A spin-1 Coulomb problem with Rashba coupling, in an in-plane Zeeman field

In effective atomic units, H = ½p² + ½(S_xp_y − S_yp_x) − 2S_x − 1/r, with spin-1 matrices S. Enclose E, the lowest level with even parity under x → −x combined with 2S_x² − 1, in the 2D continuum.

Bounds are rounded outwards (lower ones down, upper ones up), and each ε up to which W ≥ 0 is proved is rounded down. Gaps and percentages come from the printed numbers.

Without the attraction, H₀ has the lowest band ½p² − √((½p_y − 2)² + (½p_x)²). At its minimum the spin lies along the field, and the energy is E₀ = −0.5²/2 − 2 = −2.125. Below, a label (m, spin) stands for its normalized projection on the mirror sector, so that m = 0 with +1 has the spinor (|+1⟩ + |−1⟩)/√2.

Absorbing the coupling into a matrix gauge field costs at most (0.25 + 0.25)/2, so the diamagnetic inequality gives E ≥ −2 − 0.25 − 2 = −4.25. Giving 0.395p² to the attraction puts its lowest level in this sector, n = 1/2, at −2/0.79. Then the band of H₀ − 0.395p² starts at −0.5²/0.42 − 2 = −109/42. Together, E ≥ −5.127. From above, the trial function e^(−λr) with n, m, spin = 1/2, 0, 0 has ⟨H⟩ = 0.5λ² − 2λ, and λ = 2 gives E ≤ −2.

To prove E ≥ ε, show that H − ε has no negative eigenvalue. For a share t of the kinetic energy, write H − ε = [t(p² + λ²)/2 − 1/r] + W. The bracket is diagonal in the Sturmians, which are Coulomb functions with the common exponent λ and ⟨1/r⟩ = 1. Its entries are tλn − 1, with n = radial nodes + |m| + ½, so only the first few are negative. If W ≥ 0, then W ≥ WP(PWP)⁻¹PW for any projector P (Aronszajn), and with P on a few Sturmians that leaves a finite matrix.

Now P takes all Sturmians with n ≤ N. The upper bound is Rayleigh–Ritz's in the same shells, with its own λ, and both are checked in interval arithmetic.
N | functions | λ | t | lower | upper | gap/binding | seconds, given λ
1/2 | 2 | 2.1 | 0.76 | −4.219 | −4.00 | 0.11 | 0.009
3/2 | 7 | 2.1 | 0.75 | −4.1637 | −4.1567 | 0.0034 | 0.009
5/2 | 15 | 2.5 | 0.59 | −4.161549 | −4.16138 | 8.3e-5 | 0.01
9/2 | 40 | 2.5 | 0.59 | −4.16148593 | −4.16148571 | 1.1e-7 | 0.01
The binding energy obeys 2.03648571 ≤ E₀ − E ≤ 2.03648593, and relative gaps use its lower end. The earlier lower bounds fall short of the best upper one by 4.3% (diamagnetic inequality) and 47% (shared kinetic energy).

At N = 5/2 and λ = 2.5, a small t leaves more Sturmians with tλn < 1, and a large t makes W ≥ 0 fail sooner:
t | 1/(tλ) | W ≥ 0 is proved up to ε = | lower
0.06 | 6.67 | −2.321 | none found
0.1 | 4.00 | −2.452 | none found
0.3 | 1.33 | −3.117 | −4.16212
0.59 | 0.678 | −4.149 | −4.161549
0.79 | 0.506 | −5.064 | −5.065

The best Ritz function's moments (uncertified), with the first trial's in brackets, are ⟨1/r⟩ ≈ 4.03 (4.00), ⟨r⟩ ≈ 0.495 (0.500), ⟨S_xp_y − S_yp_x⟩ ≈ −0.644 (0) and ⟨S_x⟩ ≈ 0.993 (0). The weights of abs(m) = 0, 1 and 2 are 0.9504, 0.0490 and 5.6e-4.

Other levels, bounded the same way:
sector | level | lower | upper | level − E ≥ | ≤
odd mirror parity | 1 | −2.4423 | −2.4422 | 1.7191 | 1.7193

The sector's lowest level of H + gS_x is concave in g, and its slope is the mean ⟨S_x⟩. So the chords between lower bounds at ±g and E ≤ −4.16148571 enclose that mean.
g | lower at g | lower at −g | mean ≥ | ≤
0.6 | −3.56636847 | −4.75775927 | 0.9918 | 0.9938
0.06 | −4.10191321 | −4.22106990 | 0.99287 | 0.99307
0.006 | −4.15552815 | −4.16744383 | 0.992926 | 0.993020